Enclosing the natural occupation numbers of succinic anhydride

Succinic anhydride, C₄H₄O₃, has the SMILES O=C1CCC(=O)O1, whose order numbers its heavy atoms. The conformer taken has these (x, y, z) in Å and their images under (x, y) → (−x, −y): O1 (0, 2.24, −1.30), C2 (−0.03, 1.15, −0.81), C3 (−0.11, 0.76, 0.66), O7 (0, 0, −1.59), H on C3 (0.62, 1.33, 1.23), H on C3 (−1.11, 1.04, 1.02). Ĥ is the Coulomb Hamiltonian of 38 electrons (14 more are frozen) in 20 orbitals: 5a² 4b² 6a² 7a² 5b² 6b² 8a² 7b² 9a² 8b² 9b² 10b² 10a² 11a² 12a² 13a² 11b² 14a² 12b² of Hartree–Fock (RHF) in cc-pVDZ, and the lowest of the 13 virtual combinations closest to the STO-3G space. Its rounded integrals define a finite-basis problem, not the continuum one. Energies are in mEh, with totals counted from E(RHF) = −378.445 Eh. The Fock levels are 5a −1511 (47% on O7), 4b −1433, 6a −1386, 7a −1123, 5b −977, 6b −875 (35% on O7), 8a −800 (25% on O7), 7b −717, 9a −708, 8b −685, 9b −633 (24% on O7), 10b −620, 10a −620, 11a −604 (24% on H), 12a −577 (37% on O7), 13a −521 (26% on H), 11b −485 (33% on O7), 14a −483, 12b −455 and 15a 205. Percentages are uncertified weights of orbitals on atoms (all H together) and, below, of vectors in excitations i → a of the RHF determinant (only the largest are listed).

ψ is the lowest of 111 ¹A states (in C₂), and n₁ ≥ … ≥ n₂₀ are the eigenvalues of its spin-summed one-electron density matrix. Given sharp floors L under its energy and β under the next level, bound them from the energies E and occupations of trial states φ: Ritz vectors in the Hartree–Fock determinant's Krylov spaces. Bounds are rounded outwards. Widths are taken from the printed bounds; other table entries, intermediate steps and diagnostics use unrounded values.

The margin (±) from Weyl's inequality is rounded up.

The second ¹A level (94% 14a → 15a), rounded down, is β = 372. A verified Cholesky factorization of Ĥ − β plus a rank-one term proves that only ψ lies below it (this step needs the whole matrix, and is not timed below). A converged Temple bound gives L ≈ −11.4622. By Eckart, the angle between φ and ψ has sin²θ ≤ (E − L)/(β − L). Half of any orbital's occupation is a probability, sin²α, and no measurement separates two states by more than their angle, so α moves by at most θ. By min–max this holds for each n_k.

Krylov 2 lies 1.2003 above L, so θ ≤ arcsin √(1.2003/383.462) ≈ 0.05598. Its n₂₀ = 0.0128 has α = 0.0802, so ψ's lies between 2 sin²(0.0802 − θ) and 2 sin²(0.0802 + θ), in [0.001, 0.037]. Its n₁₉ = 1.99474 has α = 1.5195, so ψ's lies between 2 sin²(1.5195 − θ) and 2, in [1.977, 2]. Weyl's inequality with the trace distance gives only n₂₀ = 0.0128 ± 0.112, which does not even prove it positive. The last column divides by the uncertified true n₂₀ = 0.0170.
φ | dimension | ms to find φ | E − L | θ ≤ | true θ (uncertified) | n₁₉ of φ | of ψ | n₂₀ of φ | of ψ | width/n₂₀
RHF | 1 | <0.1 | 11.5 | 0.174 | 0.094 | 2 | [1.940, 2] | 0 | [0, 0.060] | 3.5
Krylov 2 | 2 | 0.3 | 1.20 | 0.0560 | 0.032 | 1.9947 | [1.977, 2] | 0.0128 | [0.001, 0.037] | 2.1
Krylov 4 | 4 | 0.4 | 0.0613 | 0.0127 | 0.0093 | 1.9918 | [1.9882, 1.9947] | 0.0169 | [0.0125, 0.0219] | 0.55
Krylov 6 | 6 | 0.5 | 0.00101 | 0.00163 | 0.00098 | 1.9919 | [1.99150, 1.99233] | 0.0170 | [0.0164, 0.0177] | 0.076
Krylov 8 | 8 | 0.6 | 3.59×10⁻⁵ | 0.000306 | 0.00021 | 1.9920 | [1.99188, 1.99205] | 0.0170 | [0.01691, 0.01714] | 0.014

With Krylov 8's θ ≤ 0.000306, the largest occupations are:
occupation | φ's natural orbital | in φ | α | in ψ
n₁ | 55% 7a | 2.00000 | 1.57078 | [1.999999, 2]
n₂ | 37% 5a | 2.00000 | 1.57032 | [1.999998, 2]
n₃ | 33% 5b | 2.00000 | 1.57018 | [1.999998, 2]
n₄ | 37% 12a | 2.00000 | 1.56999 | [1.999997, 2]
n₅ | 32% 6a | 2.00000 | 1.56980 | [1.999996, 2]
n₆ | 37% 9b | 2.00000 | 1.56959 | [1.999995, 1.999999]
n₇ | 51% 4b | 1.99999 | 1.56899 | [1.999991, 1.999996]
n₈ | 24% 14a | 1.99999 | 1.56889 | [1.999990, 1.999995]
n₉ | 37% 6b | 1.99998 | 1.56798 | [1.999980, 1.999988]
n₁₀ | 43% 10a | 1.99998 | 1.56769 | [1.999976, 1.999985]
n₁₁ | 87% 12b | 1.99998 | 1.56743 | [1.999973, 1.999982]

Provably none lies between 0.02 and 1.98, a common rule for choosing active orbitals. Lowering L by 0.1 would widen n₂₀ to [0.011, 0.024], by 1 to [0.003, 0.041] and by 10 to [0, 0.125].